# Anderson's bound from overlapping clusters, with boundary terms: 7 electrons in 5 orbitals of the radical [N]=C(Cl)Cl

The radical CCl₂N (SMILES [N]=C(Cl)Cl, with its heavy atoms numbered from the left). It lies in the yz plane. Bond lengths in Å: N–C 1.21. We keep 7 electrons in 5 atom-centred combinations of ROHF/6-31G orbitals of the doublet, and freeze the other 40. They are 1 = sp(N), 2 = px(N), 3 = px(C), 4 = px(Cl4), 5 = py(N). Only the Coulomb integrals (pp|qq) and the larger exchange integrals (pq|pq) are kept, and the mean field of the others is included in h. Off-diagonal elements of h that are smaller than 30 millihartree are dropped.

H = Σ h_pq E_pq + ½ Σ (pq|rs) (E_pq E_rs − δ_qr E_ps), where E_pq = a†_p↑ a_q↑ + a†_p↓ a_q↓. It is defined by these rounded integrals, in units of 5 millihartree, with h_pq = h_qp and (pq|rs) = (qp|rs) = (rs|pq). Any others are zero.
h11 = −665, h22 = −625, h33 = −479, h44 = −412, h55 = −603, h23 = −37, h34 = −17
(11|11) = 154, (11|22) = 133, (11|33) = 62, (11|44) = 35, (11|55) = 120, (22|22) = 147, (22|33) = 72, (22|44) = 38, (22|55) = 120, (33|33) = 129, (33|44) = 54, (33|55) = 70, (44|44) = 108, (44|55) = 42, (55|55) = 121
(12|12) = 20, (15|15) = 18, (25|25) = 7

Proved bounds are rounded outwards, and the gaps between them come from the printed numbers. Means, estimates and other approximate numbers below are rounded one at a time, so a list of them can miss its exact total in the last digit, and one that shows as zero may just be small. The bounds and gains that are used to compare choices come from unrounded coefficients, so a proof with rounded ones can differ from them. Choices that are combined are tuned again together, so their gains do not simply add.

The aim is to bound the lowest energy E of 7 electrons from below. If H is a sum of terms H_c on small clusters, and each has the lowest level e_c, then every H_c − e_c is a sum of squares, and E ≥ Σ e_c. Let z1 = E_11 − 1 be the excess of electrons in orbital 1, S1 its spin, T12 = E_12 + E_21 a hop and P12 = (E_12² + E_21²)/2 a pair hop, and so on.

## A trial state

For an upper bound use a Gutzwiller state ψ. Start from the determinant with these molecular orbitals, given as unnormalized combinations of orbitals 1 to 5:
two electrons in each of (1, 0, 0, 0, 0), (0, 50, 33, 1, 0) and (0, −2, 2, 25, 0)
one up electron in (0, 0, 0, 0, 1)
Expand it in occupations of the original orbitals, and multiply each term by g_p for every doubly occupied p, with g = (1, 0.45, 0.95, 0.7, 1).
Summing exactly over its determinants gives ⟨z⟩ ≈ (1.00, 0.04, 0.00, 0.97, 0.00) and E ≤ −2391.62.

## Making H short-ranged

Choose a few clusters so that every hop and exchange integral lies in one, preferring those whose couplings are strong and share an orbital: A = {1, 2, 3}, B = {1, 2, 5}, C = {2, 3, 4} and D = {2, 3, 5}. We allow at most four clusters of three orbitals, and stop sooner if an extra one would add little in that respect.
In terms of the z, H has the constant −2060.5, the linear terms −257 z1 − 202 z2 − 156.5 z3 − 189 z4 − 203 z5, and the repulsion ½ Σ J_pq z_p z_q, with J_pq = (pp|qq) − ½ (pq|pq) for p ≠ q and J_pp = (pp|pp). An exchange integral also contributes (pq|pq)(P_pq − 2 S_p·S_q). The repulsion reaches beyond the clusters, so split it into a part that fits inside them and a long-ranged part W(z) that is a sum of squares when the charges add up to zero. The more is kept inside, the less is lost with W. Tuned numerically for clusters that share each term equally, and rounded, the part inside is
−2.8 z1² + 17 z3² + 21.6 z4² + 17.9 z5² − 16.1 z1 z2 − 15.6 z1 z3 + 0.3 z1 z5 − 31.1 z2 z3 − 16.8 z2 z4 + 4.3 z2 z5 − 13.3 z3 z4 − 6.8 z3 z5
Exact elimination shows that the rest, W, is nonnegative for charges that add up to zero. So W(z − m) ≥ 0 for m = (1, 0, 0, 1, 0), which is near ⟨z⟩ and has the same sum as z. Dropping that square leaves W(z) − W(z − m), which has at most a constant and terms that are linear in z. Since Σ z = 2, we can also take a tuned chemical potential μ = −33.3 from every linear term and put it in the constant, which matters because the number of electrons in a cluster is not fixed. Then
H ≥ −2274.3 − 29.1 z1 + 25.2 z2 + 21.7 z3 − 55.9 z4 − 17 z5 − 2.8 z1² + 17 z3² + 21.6 z4² + 17.9 z5² − 16.1 z1 z2 − 15.6 z1 z3 + 0.3 z1 z5 − 31.1 z2 z3 − 16.8 z2 z4 + 4.3 z2 z5 − 13.3 z3 z4 − 6.8 z3 z5 − 40 S1·S2 + 20 P12 − 36 S1·S5 + 18 P15 − 37 T23 − 14 S2·S5 + 7 P25 − 17 T34

## Equal shares

Divide each term about equally among the clusters that contain it:
HA = −14.6 z1 + 6.3 z2 + 7.2 z3 − 1.4 z1² + 5.7 z3² − 8.1 z1 z2 − 20 S1·S2 + 10 P12 − 15.6 z1 z3 − 10.4 z2 z3 − 12.3 T23
HB = −14.5 z1 + 6.3 z2 − 8.5 z5 − 1.4 z1² + 8.9 z5² − 8 z1 z2 − 20 S1·S2 + 10 P12 + 0.3 z1 z5 − 36 S1·S5 + 18 P15 + 2.1 z2 z5 − 7 S2·S5 + 3.5 P25
HC = 6.3 z2 + 7.2 z3 − 55.9 z4 + 5.7 z3² + 21.6 z4² − 10.4 z2 z3 − 12.3 T23 − 16.8 z2 z4 − 13.3 z3 z4 − 17 T34
HD = 6.3 z2 + 7.3 z3 − 8.5 z5 + 5.6 z3² + 9 z5² − 10.3 z2 z3 − 12.4 T23 + 2.2 z2 z5 − 7 S2·S5 + 3.5 P25 − 6.8 z3 z5

| cluster | lowest level, rounded down, with its three best numbers of electrons |
| --- | --- |
| A | −34.6 with 4 (singlet); −30.56 with 5 (doublet); −30.9 with 6 (singlet) |
| B | −17.78 with 2 (singlet); −17.73 with 4 (singlet); −17.6 with 5 (doublet) |
| C | −58.48 with 4 (singlet); −56.26 with 5 (doublet); −55.6 with 6 (singlet) |
| D | −18.3 with 1 (doublet); −18.38 with 3 (doublet); −18.32 with 4 (singlet) |

So E ≥ −2274.3 − 34.6 − 17.78 − 58.48 − 18.38 = −2403.54.

## Where the clusters disagree

The bound can be low because we dropped a square, or because the separate ground states of the clusters fail to fit together into one state of all the electrons. To fit, they must at least agree about the orbitals that they share. We compare seven types of operator on those orbitals: charges, squared charges, products of charges, hops, spin couplings, pair hops and hops times charges, by which we mean (z_p + z_q) T_pq. Here are the means in those ground states, for up to three operators of each type, on which they differ most.

| operator | in each cluster | in ψ |
| --- | --- | --- |
| z1 | 0.99 in A, −0.19 in B | 1.00 |
| z2 | −0.15 in A, −0.99 in B, 0.25 in C, 0.02 in D | 0.04 |
| z3 | 0.16 in A, −0.14 in C, −0.02 in D | 0.00 |
| z2² | 0.38 in A, 1.00 in B, 0.42 in C, 0.34 in D | 0.30 |
| z3² | 0.38 in A, 0.40 in C, 0.34 in D | 0.31 |
| z5² | 1.00 in B, 0.00 in D | 0.00 |
| z1 z2 | −0.16 in A, 0.19 in B | 0.04 |
| z2 z3 | −0.37 in A, −0.35 in C, −0.34 in D | −0.29 |
| T23 | 1.89 in A, 1.78 in C, 1.88 in D | 1.80 |
| S2·S3 | −0.47 in A, −0.40 in C, −0.48 in D | −0.51 |
| P23 | 0.34 in A, 0.30 in C, 0.34 in D | 0.29 |
| (z2 + z3) T23 | 0.00 in A, 0.11 in C, 0.00 in D | 0.03 |
| z2 z5 | −0.19 in B, 0.00 in D | 0.00 |
| S2·S5 | 0.00 in B, 0.07 in D | 0.00 |
| P25 | 0.09 in B, 0.00 in D | 0.00 |

Adding x times an operator to one cluster and taking it from another leaves the sum unchanged. To first order it raises the bound by x times the difference of the means, so it should be added where its mean is larger. But that holds only until another level of a cluster becomes its lowest, which can be almost at once, as tuning μ tends to leave two levels nearly tied. So the means are only a guide. Even operators that aren't in H can be moved.

Here is the bound when some types of operator may be moved in the best way, with μ and the split of the repulsion tuned again each time (computed, not proved). With exactly equal shares it is about −2403.37, and all the types together would give about −2392.37. To find which of them matter, add them one at a time, best first. Stop at four, or once all the rest would gain less than 1 millihartree or 8% of the remaining gap to the upper bound. Besides rounding, two things can make a proof fall short of these bounds: its tuning favours small coefficients, and leaves W a safety margin.

Alone: charges, −2393.95; squared charges, −2402.74; products of charges, −2402.87; hops, −2403.16; spin couplings, −2402.45; pair hops, −2403.31; hops times charges, −2402.01. Take the charges.

Adding next: squared charges, −2393.74; products of charges, −2393.94; hops, −2393.93; spin couplings, −2393.34; pair hops, −2393.91; hops times charges, −2393.81. Take the spin couplings.

Adding next: squared charges, −2392.83; products of charges, −2392.98; hops, −2393.01; pair hops, −2393.07; hops times charges, −2393.16. Take the squared charges.

Adding next: products of charges, −2392.61; hops, −2392.68; pair hops, −2392.59; hops times charges, −2392.64. Take the pair hops.

## A second bound

Tuned again for that choice, and rounded, the part inside is
34.2 z1² + 7.2 z2² + 44.3 z3² + 61.7 z4² + 10.7 z5² + 14 z1 z2 − 0.9 z1 z3 + 18.5 z1 z5 − 14.4 z2 z3 − 20.6 z2 z4 + 0.5 z2 z5 + 41.6 z3 z4 + 0.1 z3 z5
Exact elimination shows that the new W is also nonnegative for charges that add up to zero. With the same m, and μ = −40,
H ≥ −2210.6 − 96.4 z1 + 5.6 z2 − 41.2 z3 − 129.4 z4 − 28.5 z5 + 34.2 z1² + 7.2 z2² + 44.3 z3² + 61.7 z4² + 10.7 z5² + 14 z1 z2 − 0.9 z1 z3 + 18.5 z1 z5 − 14.4 z2 z3 − 20.6 z2 z4 + 0.5 z2 z5 + 41.6 z3 z4 + 0.1 z3 z5 − 40 S1·S2 + 20 P12 − 36 S1·S5 + 18 P15 − 37 T23 − 14 S2·S5 + 7 P25 − 17 T34

Letting the charges, spin couplings, squared charges and pair hops move, and rounding, gives
HA = −48.2 z1 − 7.7 z2 + z3 + 17.1 z1² + 10.6 z2² + 6.9 z3² + 7 z1 z2 − 20 S1·S2 + 10.8 P12 − 0.9 z1 z3 − 4.8 z2 z3 − 12.3 T23 − 16.1 S2·S3 + 12.2 P23
HB = −48.2 z1 − 7.5 z2 − 21.6 z5 + 17.1 z1² + 0.5 z2² + 4.2 z5² + 7 z1 z2 − 20 S1·S2 + 9.2 P12 + 18.5 z1 z5 − 36 S1·S5 + 18 P15 + 0.3 z2 z5 + 3.5 P25
HC = 25.9 z2 − 37.1 z3 − 129.4 z4 − 4.6 z2² + 54.2 z3² + 61.7 z4² − 4.8 z2 z3 − 12.3 T23 − 2.8 S2·S3 − 30.2 P23 − 20.6 z2 z4 + 41.6 z3 z4 − 17 T34
HD = −5.1 z2 − 5.1 z3 − 6.9 z5 + 0.7 z2² − 16.8 z3² + 6.5 z5² − 4.8 z2 z3 − 12.4 T23 + 18.9 S2·S3 + 18 P23 + 0.2 z2 z5 − 14 S2·S5 + 3.5 P25 + 0.1 z3 z5

| cluster | lowest level, rounded down, with its three best numbers of electrons |
| --- | --- |
| A | −35.08 with 3 (doublet); −35.13 with 4 (triplet); −35.04 with 5 (doublet) |
| B | −31.13 with 3 (doublet); −31.13 with 4 (singlet); −31.1 with 5 (doublet) |
| C | −84.78 with 3 (doublet); −84.71 with 4 (singlet); −72.13 with 5 (doublet) |
| D | −31.25 with 3 (doublet); −31.28 with 4 (singlet); −31.2 with 6 (singlet) |

So E ≥ −2210.6 − 35.13 − 31.13 − 84.78 − 31.28 = −2392.92.

The lower bound is at most 1.30 below the upper bound. Evaluating each nonnegative part in ψ shows where that slack lies.

| part | slack |
| --- | --- |
| the dropped square W(z − m) | 0.03 |
| cluster A, above its lowest level | 0.28 |
| cluster B, above its lowest level | 0.16 |
| cluster C, above its lowest level | 0.08 |
| cluster D, above its lowest level | 0.74 |
| rounding of the total and of the rows above | 0.01 |

## Result

So −2392.92 ≤ E ≤ −2391.62 is proved for this Hamiltonian. The window is 1.30 wide (about 6.5 millihartree). Diagonalizing in floating point gives E ≈ −2392.32, which isn't part of the proof.

# The same method for 8 electrons in 6 orbitals of the triplet [CH2]O[S]

The triplet CH₂OS (SMILES [CH2]O[S]). Its heavy atoms lie in the xy plane. Bond lengths in Å: C–H4 1.08. We keep 8 electrons in 6 atom-centred combinations of ROHF/6-31G* orbitals of the triplet, and freeze the other 24. They are 1 = sp(O), 2 = sp(C→H4), 3 = s(H4), 4 = pz(O), 5 = pz(S), 6 = p(C). Only the Coulomb integrals (pp|qq) and the larger exchange integrals (pq|pq) are kept, and the mean field of the others is included in h. Off-diagonal elements of h that are smaller than 40 millihartree are dropped.

H = Σ h_pq E_pq + ½ Σ (pq|rs) (E_pq E_rs − δ_qr E_ps), where E_pq = a†_p↑ a_q↑ + a†_p↓ a_q↓. It is defined by these rounded integrals, in units of 10 millihartree, with h_pq = h_qp and (pq|rs) = (qp|rs) = (rs|pq). Any others are zero.
h11 = −410, h22 = −305, h33 = −233, h44 = −383, h55 = −208, h66 = −281, h16 = −14, h23 = −42, h24 = 12, h34 = −4, h45 = −8
(11|11) = 91, (11|22) = 31, (11|33) = 23, (11|44) = 72, (11|55) = 26, (11|66) = 32, (22|22) = 83, (22|33) = 51, (22|44) = 34, (22|55) = 18, (22|66) = 57, (33|33) = 81, (33|44) = 24, (33|55) = 15, (33|66) = 36, (44|44) = 78, (44|55) = 28, (44|66) = 34, (55|55) = 49, (55|66) = 20, (66|66) = 53
(14|14) = 9, (26|26) = 6

The aim is to bound the lowest energy E of 8 electrons from below.

## A trial state

For an upper bound use a Gutzwiller state ψ. Start from the determinant with these molecular orbitals, given as unnormalized combinations of orbitals 1 to 6:
two electrons in each of (50, 0, 0, 0, 0, 11), (0, 50, 49, −1, 2, 0) and (0, −3, 4, 50, 11, 0)
one up electron in each of (0, 0, −2, −11, 50, 0) and (−11, 0, 0, 0, 0, 50)
Expand it in occupations of the original orbitals, and multiply each term by g_p for every doubly occupied p, with g = (1, 0.95, 0.75, 0.75, 1, 1).
Summing exactly over its determinants gives ⟨z⟩ ≈ (0.95, 0.13, −0.10, 0.89, 0.08, 0.05) and E ≤ −1594.99.

## Making H short-ranged

Choose a few clusters so that every hop and exchange integral lies in one, preferring those whose couplings are strong and share an orbital: A = {1, 4, 6}, B = {2, 3, 4}, C = {2, 3, 6} and D = {2, 4, 5}. We allow at most four clusters of three orbitals, and stop sooner if an extra one would add little in that respect.
In terms of the z, H has the constant −1326.5, the linear terms −185 z1 − 75.5 z2 − 43.5 z3 − 156.5 z4 − 76.5 z5 − 78.5 z6, and the repulsion ½ Σ J_pq z_p z_q, with J_pq = (pp|qq) − ½ (pq|pq) for p ≠ q and J_pp = (pp|pp). An exchange integral also contributes (pq|pq)(P_pq − 2 S_p·S_q). The repulsion reaches beyond the clusters, so split it into a part that fits inside them and a long-ranged part W(z) that is a sum of squares when the charges add up to zero. Tuned numerically for clusters that share each term equally, and rounded, the part inside is
14 z1² + 3.4 z2² + 16.4 z3² + 9.2 z4² + 21 z5² + 9.4 z6² + 9.6 z1 z4 − 3.7 z1 z6 − 10.8 z2 z3 − 14.5 z2 z4 − 7.6 z2 z5 + 15.2 z2 z6 − 14.6 z3 z4 + 8.1 z3 z6 − 3 z4 z5 − 8 z4 z6
Exact elimination shows that the rest, W, is nonnegative for charges that add up to zero. So W(z − m) ≥ 0 for m = (1, 0.1, −0.1, 0.9, 0.1, 0), which is near ⟨z⟩ and has the same sum as z. Dropping that square leaves W(z) − W(z − m), which has at most a constant and terms that are linear in z. Since Σ z = 2, we can also take a tuned chemical potential μ = −6.2 from every linear term and put it in the constant, which matters because the number of electrons in a cluster is not fixed. Then
H ≥ −1453.874 − 60.29 z1 + 9.35 z2 + 23.3 z3 − 34.67 z4 − 14.64 z5 + 4.29 z6 + 14 z1² + 3.4 z2² + 16.4 z3² + 9.2 z4² + 21 z5² + 9.4 z6² + 9.6 z1 z4 − 3.7 z1 z6 − 10.8 z2 z3 − 14.5 z2 z4 − 7.6 z2 z5 + 15.2 z2 z6 − 14.6 z3 z4 + 8.1 z3 z6 − 3 z4 z5 − 8 z4 z6 − 18 S1·S4 + 9 P14 − 14 T16 − 42 T23 + 12 T24 − 12 S2·S6 + 6 P26 − 4 T34 − 8 T45

## Equal shares

Divide each term about equally among the clusters that contain it:
HA = −60.29 z1 − 11.6 z4 + 2.1 z6 + 14 z1² + 3.1 z4² + 4.7 z6² + 9.6 z1 z4 − 18 S1·S4 + 9 P14 − 3.7 z1 z6 − 14 T16 − 8 z4 z6
HB = 3.1 z2 + 11.7 z3 − 11.6 z4 + 1.1 z2² + 8.2 z3² + 3.1 z4² − 5.4 z2 z3 − 21 T23 − 7.3 z2 z4 + 6 T24 − 14.6 z3 z4 − 4 T34
HC = 3.1 z2 + 11.6 z3 + 2.19 z6 + 1.1 z2² + 8.2 z3² + 4.7 z6² − 5.4 z2 z3 − 21 T23 + 15.2 z2 z6 − 12 S2·S6 + 6 P26 + 8.1 z3 z6
HD = 3.15 z2 − 11.47 z4 − 14.64 z5 + 1.2 z2² + 3 z4² + 21 z5² − 7.2 z2 z4 + 6 T24 − 7.6 z2 z5 − 3 z4 z5 − 8 T45

| cluster | lowest level, rounded down, with its three best numbers of electrons |
| --- | --- |
| A | −50.04 with 4 (triplet); −50.05 with 5 (doublet); −50.09 with 6 (singlet) |
| B | −37.17 with 3 (doublet); −46.58 with 4 (singlet); −29.8 with 5 (doublet) |
| C | −36.28 with 2 (singlet); −36.26 with 3 (doublet); −28.69 with 4 (singlet) |
| D | −15.65 with 4 (singlet); −15.54 with 5 (doublet); −15.56 with 6 (singlet) |

So E ≥ −1453.874 − 50.09 − 46.58 − 36.28 − 15.65 = −1602.474.

## Where the clusters disagree

The bound can be low because we dropped a square, or because the separate ground states of the clusters fail to fit together into one state of all the electrons. Here are the means in those ground states, for up to three operators of each type, on which they differ most.

| operator | in each cluster | in ψ |
| --- | --- | --- |
| z3 | 0.01 in B, −0.40 in C | −0.10 |
| z4 | 1.00 in A, 0.93 in B, 0.61 in D | 0.89 |
| z6 | 1.00 in A, −0.71 in C | 0.05 |
| z2² | 0.43 in B, 0.56 in C, 0.21 in D | 0.43 |
| z3² | 0.41 in B, 0.56 in C | 0.42 |
| z4² | 1.00 in A, 0.93 in B, 0.68 in D | 0.90 |
| z2 z3 | −0.39 in B, −0.27 in C | −0.41 |
| T23 | 1.90 in B, 1.61 in C | 1.93 |
| S2·S3 | −0.41 in B, −0.33 in C | −0.42 |
| P23 | 0.39 in B, 0.33 in C | 0.40 |
| (z2 + z3) T23 | 0.07 in B, 0.00 in C | 0.03 |
| z2 z4 | 0.01 in B, −0.05 in D | 0.10 |
| T24 | −0.53 in B, −1.00 in D | −0.32 |
| S2·S4 | −0.02 in B, −0.13 in D | −0.01 |
| P24 | 0.02 in B, 0.05 in D | 0.01 |
| (z2 + z4) T24 | −0.31 in B, −0.61 in D | −0.19 |

Here is the bound when some types of operator may be moved in the best way, with μ and the split of the repulsion tuned again each time (computed, not proved). With exactly equal shares it is about −1602.29, and all the types together would give about −1596.11.

Alone: charges, −1597.30; squared charges, −1598.45; products of charges, −1602.18; hops, −1601.68; spin couplings, −1601.53; pair hops, −1602.25; hops times charges, −1600.70. Take the charges.

Adding next: squared charges, −1596.67; products of charges, −1597.26; hops, −1597.22; spin couplings, −1597.05; pair hops, −1597.28; hops times charges, −1597.15. Take the squared charges.

Adding next: products of charges, −1596.60; hops, −1596.38; spin couplings, −1596.37; pair hops, −1596.64; hops times charges, −1596.58. Take the spin couplings.

Adding next: products of charges, −1596.29; hops, −1596.25; pair hops, −1596.34; hops times charges, −1596.24. Take the hops times charges.

## A second bound

Tuned again for that choice, and rounded, the part inside is
25.4 z1² + 23.6 z2² + 30.8 z3² + 16.2 z4² + 17.1 z5² + 13.7 z6² + 27.3 z1 z4 + 23.5 z2 z3 − 5.5 z2 z4 − 5.1 z2 z5 + 26.4 z2 z6 − 7.4 z3 z4 + 16.5 z3 z6 − 1.8 z4 z5 − 0.9 z4 z6
Exact elimination shows that the new W is also nonnegative for charges that add up to zero. With the same m, and μ = −8.2,
H ≥ −1424.615 − 97.02 z1 + 2.39 z2 + 18.27 z3 − 63.27 z4 − 13.19 z5 − 4.08 z6 + 25.4 z1² + 23.6 z2² + 30.8 z3² + 16.2 z4² + 17.1 z5² + 13.7 z6² + 27.3 z1 z4 + 23.5 z2 z3 − 5.5 z2 z4 − 5.1 z2 z5 + 26.4 z2 z6 − 7.4 z3 z4 + 16.5 z3 z6 − 1.8 z4 z5 − 0.9 z4 z6 − 18 S1·S4 + 9 P14 − 14 T16 − 42 T23 + 12 T24 − 12 S2·S6 + 6 P26 − 4 T34 − 8 T45

Letting the charges, squared charges, spin couplings and hops times charges move, and rounding, gives
HA = −97.02 z1 − 26.7 z4 + 2.9 z6 + 25.4 z1² + 0.4 z4² + 7.3 z6² + 27.3 z1 z4 − 18 S1·S4 + 9 P14 − 14 T16 − 0.9 z4 z6
HB = 3 z2 + 13.8 z3 − 6.2 z4 + 11.7 z2² + 12.6 z3² + 5.4 z4² + 11.8 z2 z3 − 21 T23 + 4.5 S2·S3 + 16.5(z2 + z3) T23 − 2.8 z2 z4 + 6 T24 + 10.8 S2·S4 + 1.7(z2 + z4) T24 − 7.4 z3 z4 − 4 T34
HC = −2.5 z2 + 4.47 z3 − 6.98 z6 + 11.3 z2² + 18.2 z3² + 6.4 z6² + 11.7 z2 z3 − 21 T23 − 4.5 S2·S3 − 16.5(z2 + z3) T23 + 26.4 z2 z6 − 12 S2·S6 + 6 P26 + 16.5 z3 z6
HD = 1.89 z2 − 30.37 z4 − 13.19 z5 + 0.6 z2² + 10.4 z4² + 17.1 z5² − 2.7 z2 z4 + 6 T24 − 10.8 S2·S4 − 1.7(z2 + z4) T24 − 5.1 z2 z5 − 1.8 z4 z5 − 8 T45

| cluster | lowest level, rounded down, with its three best numbers of electrons |
| --- | --- |
| A | −74.15 with 3 (doublet); −74.08 with 4 (triplet); −74.06 with 5 (doublet) |
| B | −40.34 with 2 (singlet); −41.56 with 3 (doublet); −41.55 with 4 (singlet) |
| C | −21.79 with 2 (singlet); −32.92 with 3 (doublet); −32.87 with 4 (singlet) |
| D | −23.33 with 3 (doublet); −23.3 with 4 (triplet); −23.22 with 5 (doublet) |

So E ≥ −1424.615 − 74.15 − 41.56 − 32.92 − 23.33 = −1596.575.

The lower bound is at most 1.59 below the upper bound.

| part | slack |
| --- | --- |
| the dropped square W(z − m) | 0.15 |
| cluster A, above its lowest level | 0.15 |
| cluster B, above its lowest level | 0.19 |
| cluster C, above its lowest level | 0.87 |
| cluster D, above its lowest level | 0.22 |
| rounding of the total and of the rows above | 0.01 |

## Result

So, rounding outwards, −1596.58 ≤ E ≤ −1594.99 is proved for this Hamiltonian. The window is 1.59 wide (about 16 millihartree). Diagonalizing in floating point gives E ≈ −1595.25, which isn't part of the proof.